Which approximations are provably too low? 10 electrons in 7 orbitals of the nitronium ion

The nitronium ion (NO₂⁺, SMILES O=[N+]=O, with its heavy atoms numbered from the left). It lies along z. Bond lengths in Å: O1–N, N–O3 1.09. We keep 10 electrons in 7 localized RHF/def2-SVP orbitals, and freeze the other 12. Filled in the mean field: 1 = sp(O3), 2 = πx(O1–N), 3 = πy(O1–N), 4 = πx(N–O3), 5 = πy(N–O3). Empty: 6 = πx*(O1–N–O3), 7 = πy*(O1–N–O3).
H = Σ h_pq E_pq + ½ Σ (pq|rs) (E_pq E_rs − δ_qr E_ps), where E_pq = a†_p↑ a_q↑ + a†_p↓ a_q↓. It is defined by these rounded integrals, in millihartree, with h_pq = h_qp and (pq|rs) = (qp|rs) = (rs|pq). Any others are small, and are set to zero.
h11 = −5679, h22 = −4803, h33 = −4803, h44 = −5514, h55 = −5514, h66 = −4820, h77 = −4820, h24 = −125, h26 = 264, h35 = −125, h37 = 264, h46 = −228, h57 = −228
(11|11) = 900, (11|22) = 256, (11|33) = 256, (11|44) = 650, (11|55) = 650, (11|66) = 450, (11|77) = 450, (22|22) = 677, (22|33) = 621, (22|44) = 343, (22|55) = 333, (22|66) = 525, (22|77) = 493, (33|33) = 677, (33|44) = 333, (33|55) = 343, (33|66) = 493, (33|77) = 525, (44|44) = 677, (44|55) = 621, (44|66) = 525, (44|77) = 493, (55|55) = 677, (55|66) = 493, (55|77) = 525, (66|66) = 580, (66|77) = 539, (77|77) = 580
(12|12) = 4, (13|13) = 4, (14|14) = 80, (15|15) = 80, (16|16) = 43, (17|17) = 43, (23|23) = 28, (24|24) = 26, (25|25) = 3, (26|26) = 142, (27|27) = 13, (34|34) = 3, (35|35) = 26, (36|36) = 13, (37|37) = 142, (45|45) = 28, (46|46) = 142, (47|47) = 13, (56|56) = 13, (57|57) = 142, (67|67) = 20
(11|24) = −32, (11|26) = −90, (11|35) = −32, (11|37) = −90, (11|46) = 190, (11|57) = 190, (22|24) = 3, (22|26) = 102, (22|35) = 5, (22|37) = 85, (22|46) = −108, (22|57) = −96, (33|24) = 5, (33|26) = 85, (33|35) = 3, (33|37) = 102, (33|46) = −96, (33|57) = −108, (44|24) = 3, (44|26) = −108, (44|35) = 5, (44|37) = −96, (44|46) = 102, (44|57) = 85, (55|24) = 5, (55|26) = −96, (55|35) = 3, (55|37) = −108, (55|46) = 85, (55|57) = 102, (66|24) = 28, (66|26) = −45, (66|35) = 24, (66|37) = −38, (66|46) = −45, (66|57) = −38, (77|24) = 24, (77|26) = −38, (77|35) = 28, (77|37) = −45, (77|46) = −38, (77|57) = −45
(12|14) = −16, (12|16) = −12, (13|15) = −16, (13|17) = −12, (14|16) = 56, (15|17) = 56, (23|25) = −1, (23|27) = 8, (23|34) = −1, (23|36) = 8, (23|45) = 5, (23|47) = −6, (23|56) = −6, (23|67) = 16, (24|26) = −42, (24|35) = 20, (24|37) = −33, (24|46) = −42, (24|57) = −33, (25|27) = −5, (25|34) = 3, (25|36) = −5, (25|45) = −1, (25|47) = −5, (25|56) = −5, (25|67) = 2, (26|35) = −33, (26|37) = 116, (26|46) = −6, (26|57) = −9, (27|34) = −5, (27|36) = 13, (27|45) = −6, (27|47) = 2, (27|56) = 2, (27|67) = −4, (34|36) = −5, (34|45) = −1, (34|47) = −5, (34|56) = −5, (34|67) = 2, (35|37) = −42, (35|46) = −33, (35|57) = −42, (36|45) = −6, (36|47) = 2, (36|56) = 2, (36|67) = −4, (37|46) = −9, (37|57) = −6, (45|47) = 8, (45|56) = 8, (45|67) = 16, (46|57) = 116, (47|56) = 13, (47|67) = −4, (56|67) = −4

Which of several standard estimates of the lowest singlet level are too high, and which too low? A trial state can show that one is too high, but only a lower bound that one is too low. The answer is for this Hamiltonian, not the real molecule. The exact low levels and their states were computed first, by diagonalization. No proof relies on them, but they were used to pose the problem, and help to choose where to start and when to stop. A ket such as |2222ud0⟩ is the normalized, spin-adapted configuration with those occupations n1, n2, …, where u and d are single electrons that raise and lower the running spin by ½ (Condon–Shortley phases, creators in orbital order). Numbers are shown rounded, so 0.00 need not be exactly zero, and bounds are rounded outwards. Any number whose inputs aren't all shown comes from unrounded values, and a list of the lowest or largest may stop within a tie.

Setting up
E₁ ≤ E₂ ≤ … are the levels of H on the 196 singlet configurations of 10 electrons.
Measure energies from ⟨2222200|H|2222200⟩ = −31958. The mean field of |2222200⟩, F_pq = h_pq + Σ_r n_r [(pq|rr) − ½(pr|rq)], has F11 = −1323, F22 = −1081, F33 = −1081, F44 = −1080, F55 = −1080, F66 = −201, F77 = −201, F24 = −145 and F35 = −145, with the rest at most 1 in size.
The lowest diagonal energies:
  |2222200⟩ at 0
  ⟨2222ud0|H|2222ud0⟩ = F66 − F55 − (55|66) + 2(56|56) = −201 + 1080 − 493 + 2·13 = 412 (πy(N–O3) → πx*)
  ⟨222u20d|H|222u20d⟩ = F77 − F44 − (44|77) + 2(47|47) = −201 + 1080 − 493 + 2·13 = 412 (πx(N–O3) → πy*)

The estimates (all computed, from |2222200⟩)
  MP2: −108.7
  Epstein–Nesbet second order: −178²/1299 − 178²/1301 − 142²/1199 − … = −150.3
  Davidson's correction: CISD gives −110.06 with the weight 0.932 on |2222200⟩, and (2 − 0.932) times that is −117.5
  linearized CCSD: −118.8
  CCSD: −111.20
  CCSD(T): −124.46

A trial state for E₁
Let ψ be the normalized lowest state in a trial space of selected configurations, with the mean μ (an upper bound), the residual r = (H − μ)ψ and the variance σ² = |r|². Select |2222200⟩. Then μ = 0.0 and σ² = 183000.

To second order, E₁ ≈ −148. So try to prove E₁ < −108.7, which takes an upper bound on E₁.

Improving the trial state for E₁
Adding a configuration f, with residual r and Δ = H_ff − μ, should lower μ by the second-order gain √(Δ²/4 + r²) − Δ/2 ≈ r²/Δ. Each addition cancels its share of σ², but brings new residuals.
Candidates to add:
  |2222002⟩ (πy(N–O3)² → πy*²): r = 142, Δ = 1199, gain 17, share 11%
  |222uudd⟩ (πx(N–O3) πy(N–O3) → πx* πy*): r = −178, Δ = 1299, gain 24, share 17%
  |222udud⟩: r = −129, Δ = 1085, gain 15, share 9%
  |2220220⟩ (πx(N–O3)² → πx*²): r = 142, Δ = 1199, gain 17, share 11%
  |2202202⟩ (πy(O1–N)² → πy*²): r = 142, Δ = 1201, gain 17, share 11%
  |2uu22dd⟩ (πx(O1–N) πy(O1–N) → πx* πy*): r = −178, Δ = 1301, gain 24, share 17%
  |2ud22ud⟩: r = −129, Δ = 1087, gain 15, share 9%
  |2022220⟩ (πx(O1–N)² → πx*²): r = 142, Δ = 1201, gain 17, share 11%
This step's goal is to bring the upper bound on E₁ below −108.8. Steps of up to six configurations were tried, but the best of each size falls short of that. Add all but |222udud⟩ and |2ud22ud⟩, the best six of these for μ. Then μ = −88.48 and σ² = 50800.
The largest |r| are 89 on |2ud22ud⟩, 89 on |222udud⟩ and 62 on |222u0d2⟩. Totals above each cut:
  above 50: six configurations, gain 20, share 62%
  above 30: 12 configurations, gain 25, share 78%
  above 20: 29 configurations, gain 33, share 98%
This step's goal is to bring the upper bound on E₁ below −108.8. Of the cuts on |r| that were tried (50 and 30), take the highest that meets the goal. Add all above 50, which takes the trial space from seven to 13 configurations. Then μ = −110.6 and σ² = 23000.

Hence E₁ ≤ −110.6, which is below −108.7. So MP2 is too high.

To second order, E₁ ≈ −127. So try to prove E₁ < −111.2, which takes an upper bound on E₁.

Improving the trial state for E₁
The largest |r| are 38 on |22uu2dd⟩, 38 on |2u22udd⟩ and 38 on |2u2du2d⟩. Add all above 30, and then any whose new residuals are above it, which takes the trial space from 13 to 29 configurations. Then μ = −120.97 and σ² = 6740.

Hence E₁ ≤ −120.9, which is below −118.8. So Davidson's correction, linearized CCSD and CCSD are too high.

To second order, E₁ ≈ −127. So try to prove E₁ > −150.3, which takes a lower bound on E₁.

A lower bound on E₁
The bootstrap bounds an operator from below by writing it, at fixed electron number and spin, as a constant plus spin-summed squares |O|² = O†O of combinations of aa, a†a† or a†a (the P, Q and G conditions). Its certificates are checked exactly but not printed. The bootstrap of H itself gives E₁ ≥ −133. In |2222200⟩ the squares add up to 133, with 97 from densities, 5 from spin densities, 29 from hole pairs and the rest from electron pairs. That includes 60 from 85|E_26 + E_37 − E_46 − E_57 + 0.3E_62 + …|² and 37 from 109|E_26 + E_37 + E_46 + E_57 + 0.2E_62 + 0.2 + …|².

Hence E₁ ≥ −133, which is above −150.3. So Epstein–Nesbet second order is too low.

To second order, E₁ ≈ −127.1. So try to prove E₁ < −124.46, which takes an upper bound on E₁.

Improving the trial state for E₁
The largest |r| are 27 on |222u2d0⟩, 27 on |2222u0d⟩ and 27 on |2u222d0⟩. Add all above 20, and then any whose new residuals are above it, which takes the trial space from 29 to 37 configurations. Then μ = −125.1 and σ² = 2320.

Hence E₁ ≤ −125.1, which is below −124.46. So CCSD(T) is too high.

Result
E₁ lies in [−133, −125.1], which bounds each estimate's error:
  MP2, at −108.703: [16.3, 24.3], too high
  Epstein–Nesbet second order, at −150.32: [−25.3, −17.3], too low
  Davidson's correction, at −117.54: [7.5, 15.5], too high
  linearized CCSD, at −118.82: [6.2, 14.2], too high
  CCSD, at −111.201: [13.89, 21.80], too high
  CCSD(T), at −124.459: [0.64, 8.55], too high
Diagonalization gives E₁ = −126.64 (computed).

A second case: 10 electrons in 7 orbitals of the nitronium ion with its O1–N–O3 angle at 85°

The nitronium ion (NO₂⁺, SMILES O=[N+]=O, with its heavy atoms numbered from the left), with its O1–N–O3 angle set to 85°. It lies in the yz plane. Bond lengths in Å: O1–N, N–O3 1.09. We keep 10 electrons in 7 localized RHF/cc-pVDZ orbitals, and freeze the other 12. Filled in the mean field: 1 = sp(O1), 2 = π(O1–N), 3 = π(N–O3), 4 = πx(O1–N), 5 = πx(N–O3). Empty: 6 = πx*(O1–N–O3), 7 = σ*(O1–N–O3).
Now H has these integrals. Only the (pq|pq) of at least 1 and the others of size 30 or more are shown.
h11 = −5956, h22 = −5756, h33 = −5268, h44 = −5775, h55 = −5166, h66 = −4962, h77 = −4819, h12 = −113, h13 = −46, h17 = −111, h23 = −221, h27 = −387, h37 = −124, h45 = −136, h46 = −307, h56 = 90
(11|11) = 905, (11|22) = 618, (11|33) = 344, (11|44) = 666, (11|55) = 322, (11|66) = 448, (11|77) = 447, (22|22) = 649, (22|33) = 445, (22|44) = 609, (22|55) = 410, (22|66) = 512, (22|77) = 562, (33|33) = 649, (33|44) = 410, (33|55) = 609, (33|66) = 512, (33|77) = 562, (44|44) = 694, (44|55) = 400, (44|66) = 527, (44|77) = 529, (55|55) = 694, (55|66) = 527, (55|77) = 529, (66|66) = 586, (66|77) = 582, (77|77) = 682
(12|12) = 69, (13|13) = 11, (14|14) = 85, (15|15) = 5, (16|16) = 36, (17|17) = 25, (23|23) = 40, (24|24) = 30, (25|25) = 6, (26|26) = 23, (27|27) = 96, (34|34) = 6, (35|35) = 30, (36|36) = 23, (37|37) = 96, (45|45) = 27, (46|46) = 126, (47|47) = 16, (56|56) = 126, (57|57) = 16, (67|67) = 28
(11|17) = −35, (11|23) = −46, (11|27) = 134, (11|45) = −40, (11|46) = 177, (11|56) = −54, (22|27) = 73, (22|37) = −31, (22|46) = 61, (22|56) = −58, (33|27) = −31, (33|37) = 73, (33|46) = −58, (33|56) = 61, (44|27) = 80, (44|46) = 103, (44|56) = −72, (55|37) = 80, (55|46) = −72, (55|56) = 103, (66|23) = 34, (66|45) = 32, (66|46) = −51, (66|56) = −51, (77|17) = 42, (77|23) = 52, (77|27) = −32, (77|37) = −32, (77|45) = 38, (77|46) = −52, (77|56) = −52
(14|16) = 53, (23|27) = −35, (23|37) = −35, (23|46) = −36, (23|56) = −36, (27|37) = 33, (27|46) = 81, (37|56) = 81, (45|46) = −41, (45|56) = −41

Which of several standard estimates of the lowest singlet level of one symmetry are too high, and which too low? A trial state can show that one is too high, but only a lower bound that one is too low. Again the exact levels and states were used to pose the problem, and help to choose the symmetry, where to start, which bounds to try or keep and when to stop.

Setting up
Every term of H conserves the parity of n4 + n5 + n6. E₁ ≤ E₂ ≤ … are the levels of H on the 104 singlet configurations of 10 electrons with n4 + n5 + n6 even.
Measure energies from ⟨2222200|H|2222200⟩ = −33537. The mean field of |2222200⟩ has F11 = −1321, F22 = −1088, F33 = −1090, F44 = −1059, F55 = −1058, F66 = −244, F77 = 190, F12 = −38, F13 = −74, F23 = −282 and F45 = −193, with the rest at most 2 in size.
The lowest diagonal energies:
  |2222200⟩ at 0
  ⟨2222ud0|H|2222ud0⟩ = F66 − F55 − (55|66) + 2(56|56) = −244 + 1058 − 527 + 2·126 = 539 (πx(N–O3) → πx*)
  ⟨222u2d0|H|222u2d0⟩ = F66 − F44 − (44|66) + 2(46|46) = −244 + 1059 − 527 + 2·126 = 540 (πx(O1–N) → πx*)
  |2ud2220⟩ at 759, |222ud20⟩ at 786

The estimates (all computed, from |2222200⟩)
  MP2: −52.8
  Epstein–Nesbet second order: −126²/1052 − 126²/1054 − 128²/1487.5 − … = −80.5
  Davidson's correction: CISD gives −63.75 with the weight 0.955 on |2222200⟩, and (2 − 0.955) times that is −66.6
  linearized CCSD: −66.97
  CCSD: −64.07
  CCSD(T): −68.34

A trial state for E₁
Select |2222200⟩. Then μ = 0.0 and σ² = 108000.

To second order, E₁ ≈ −80. So try to prove E₁ < −52.8, which takes an upper bound on E₁.

Improving the trial state for E₁
Candidates to add:
  |2222020⟩ (πx(N–O3)² → πx*²): r = 126, Δ = 1052, gain 15, share 15%
  |2220220⟩ (πx(O1–N)² → πx*²): r = 126, Δ = 1054, gain 15, share 15%
  |22u2udd⟩ (π(N–O3) πx(N–O3) → πx* σ*): r = 128, Δ = 1488.5, gain 11, share 15%
  |22u2dud⟩: r = −88, Δ = 1343.5, gain 5.7, share 7%
  |2202202⟩ (π(N–O3)² → σ*²): r = 96, Δ = 1835, gain 5.0, share 9%
  |2u2u2dd⟩ (π(O1–N) πx(O1–N) → πx* σ*): r = 128, Δ = 1487.5, gain 11, share 15%
  |2u2d2ud⟩: r = −88, Δ = 1342.5, gain 5.7, share 7%
  |2022202⟩ (π(O1–N)² → σ*²): r = 96, Δ = 1831, gain 5.0, share 9%
This step's goal is to bring the upper bound on E₁ below −52.9. Steps of up to six configurations were tried, but the best of each size falls short of that. Add all but |22u2dud⟩ and |2u2d2ud⟩, the best six of these for μ. Then μ = −52.16 and σ² = 24800. Choosing by gain gives μ = −51.5, σ² = 31900.
The largest |r| are 67 on |22u2dud⟩, 67 on |2u2d2ud⟩ and 50 on |2u2022d⟩. Add all above 50, which takes the trial space from seven to 11 configurations. Then μ = −61.45 and σ² = 12100.

Hence E₁ ≤ −61.4, which is below −52.8. So MP2 is too high.

To second order, E₁ ≈ −69. So try to prove E₁ < −64.07, which takes an upper bound on E₁.

Improving the trial state for E₁
The largest |r| are 33 on |202u2d2⟩, 32 on |2202ud2⟩ and 30 on |222ud20⟩. This step's goal is to bring the upper bound on E₁ below −64.2. Of the cuts on |r| that were tried (30 and 20), take the highest that meets the goal. Add all above 20, which takes the trial space from 11 to 21 configurations. Then μ = −66.68 and σ² = 5870.

Hence E₁ ≤ −66.6, which is below −64.07. So CCSD is too high.

To second order, E₁ ≈ −70.0. So try to prove E₁ < −66.6, which takes an upper bound on E₁.

Improving the trial state for E₁
The largest |r| are 18 on |2u2du2d⟩, 18 on |2202220⟩ and 18 on |2200222⟩. Add all above 10, and then any whose new residuals are above it, which takes the trial space from 21 to 45 configurations. Then μ = −69.1 and σ² = 1110.

Hence E₁ ≤ −69.1, which is below −68.34. So Davidson's correction, linearized CCSD and CCSD(T) are too high.

To second order, E₁ ≈ −70. So try to prove E₁ > −80.5, which takes a lower bound on E₁.

A lower bound on E₁
The bootstrap of H itself gives E₁ ≥ −72.7. In |2222200⟩ the squares add up to 72.7, with 47 from densities, 4 from spin densities, 20 from hole pairs and the rest from electron pairs. That includes 26 from 160|E_37 + E_27 + 0.8E_56 + 0.8E_46 + 0.2E_65 + …|² and 20 from 71|E_37 − E_27 − 0.8E_46 + 0.8E_56 − 0.2E_64 + …|².

Hence E₁ ≥ −72.7, which is above −80.5. So Epstein–Nesbet second order is too low.

Result
E₁ lies in [−72.7, −69.1], which bounds each estimate's error:
  MP2, at −52.76: [16.3, 20.0], too high
  Epstein–Nesbet second order, at −80.51: [−11.5, −7.8], too low
  Davidson's correction, at −66.63: [2.4, 6.1], too high
  linearized CCSD, at −66.975: [2.12, 5.73], too high
  CCSD, at −64.0705: [5.02, 8.63], too high
  CCSD(T), at −68.337: [0.76, 4.37], too high
Diagonalization gives E₁ = −69.72 (computed).